Vibrational levels v = 0 to 8 of ²⁰⁸Pb²⁸Si

The ³Σ⁻ state of ²⁰⁸Pb²⁸Si, not rotating and with electron spin ignored, is modelled in cm⁻¹ on the whole line by

H = −0.9844 d²/dx² + V, V = 25420y² + 1000y³ + 1300y⁴ − 500y⁵, y = 1 − e⁻ˣ < 1.

Here x = 1.2(r − 2.592) for a bond length r in Å, and the reduced mass 24.66 u gives the kinetic coefficient K = 0.9844. V was fitted to CCSD(T)/def2-TZVPP energies from 2.35 to 2.98 Å (rms error 1 cm⁻¹ about its unrounded minimum) and made to keep a single well outside that range; the rounded numbers define H.

Enclose the eigenvalues E₀ < … < E₈. Could a single Morse curve have these 9 levels? All claims are about this model, not about experiment.

Bounds, including derived ones and any figure marked "at least", are rounded outwards (lower ones down, upper ones up). Unless stated otherwise, widths and differences come from the printed numbers.

A lower bound on E₈ from a trial function needs one on E₉ first. The Morse curve M = 25500(y + 0.0016)² − 11 lies under V, since V − M ≈ 10.93 − 81.6y − 80y² + 1000y³ + 1300y⁴ − 500y⁵ is never negative for y ≤ 1 (Sturm's theorem). Its levels, 317.3805(v + ½) − 0.9844(v + ½)² − 11, are lower bounds by the min–max principle: E₀ ≥ 147.4, E₁ ≥ 462.8, E₂ ≥ 776.2, E₃ ≥ 1087.7, E₄ ≥ 1397.2, E₅ ≥ 1704.8, E₆ ≥ 2010.3, E₇ ≥ 2313.9, E₈ ≥ 2615.6 and E₉ ≥ 2915.2.

As trial functions take φ_v = exp(−(160.9 − v)x − 161.2e⁻ˣ) L_v^(321.8 − 2v)(322.4e⁻ˣ), with L a Laguerre polynomial. They are the eigenfunctions of a Morse curve close to 25580(y + 0.00124)², and their mean energies ε and variances σ² are rational. Kato's inequalities, ε − σ²/(β − ε) ≤ E_v ≤ ε + σ²/(ε − α) for E_(v−1) ≤ α < ε < β ≤ E_(v+1), pass each level's best bound so far to its neighbour. Going down, the first step is 2627.2077 − 39.750/(2915.2 − 2627.2077) for E₈. Going up from E₀ ≤ 158.019, the first step is 472.6691 + 23.52/314.6501 for E₁.

v | ε | σ² | lower | upper
0 | 158.0182 | 9.612 | 157.987 | 158.019
1 | 472.6691 | 23.52 | 472.593 | 472.744
2 | 785.6118 | 28.64 | 785.519 | 785.704
3 | 1096.8429 | 27.86 | 1096.752 | 1096.933
4 | 1406.3589 | 24.14 | 1406.280 | 1406.437
5 | 1714.1567 | 20.45 | 1714.089 | 1714.224
6 | 2020.2329 | 19.81 | 2020.167 | 2020.298
7 | 2324.5843 | 25.23 | 2324.500 | 2324.668
8 | 2627.2077 | 39.750 | 2627.069 | 2627.340

Lehmann's method uses all functions at once: if (H − λ)(H − 2915.2) is negative on a j-dimensional space, at least j levels lie between λ and 2915.2, and as at most 9 lie below that, E_(9−j) > λ. Take exp(−(152.9 + k)x − 161.2e⁻ˣ) for k = 0, …, N − 1, which span φ₀ to φ₈ at N = 9. With Ritz values from above, the widths for some of the levels, in parts per million of the fundamental (314.7 cm⁻¹), are as follows. The first row is the table above, and the others are taken before rounding. Only the first row's time includes optimizing the exponents.

functions | E₀ | E₁ | E₄ | E₆ | E₇ | E₈ | time
one each | 100 | 480 | 500 | 420 | 530 | 860 | 900 ms
N = 9 | <0.001 | <0.001 | 0.0097 | 46 | 97 | 330 | 9 ms
N = 13 | <0.001 | <0.001 | <0.001 | <0.001 | 0.0087 | 1.0 | 10 ms
N = 17 | <0.001 | <0.001 | <0.001 | <0.001 | <0.001 | <0.001 | 20 ms

For v = 3, 4 and 5, ε is provably below E_v (by up to 0.0071), so the mean alone would have been a false upper bound. The best of these enclosures for ²⁰⁸Pb²⁸Si, rounded outwards, are:

v | E_v | E_v − 2E_(v−1) + E_(v−2)
0 | [157.98832, 157.98833] | –
1 | [472.65527, 472.65528] | –
2 | [785.60955, 785.60956] | [−1.71269, −1.71265]
3 | [1096.84764, 1096.84765] | [−1.71621, −1.71617]
4 | [1406.36604, 1406.36605] | [−1.71971, −1.71967]
5 | [1714.16132, 1714.16133] | [−1.72314, −1.72310]
6 | [2020.23007, 2020.23008] | [−1.72655, −1.72651]
7 | [2324.56893, 2324.56894] | [−1.72991, −1.72987]
8 | [2627.17457, 2627.17458] | [−1.73324, −1.73320]

A Morse spectrum has equal second differences, so these levels are not one. Extrapolating it from the lowest three gives 28E₂ − 48E₁ + 21E₀ for v = 8. That lies in [2627.36868, 2627.36965], and is too high by at least 0.19 cm⁻¹.

Gaps and ratios use the printed bounds unless stated. Intermediate decimals and uncertified values are each rounded from full precision.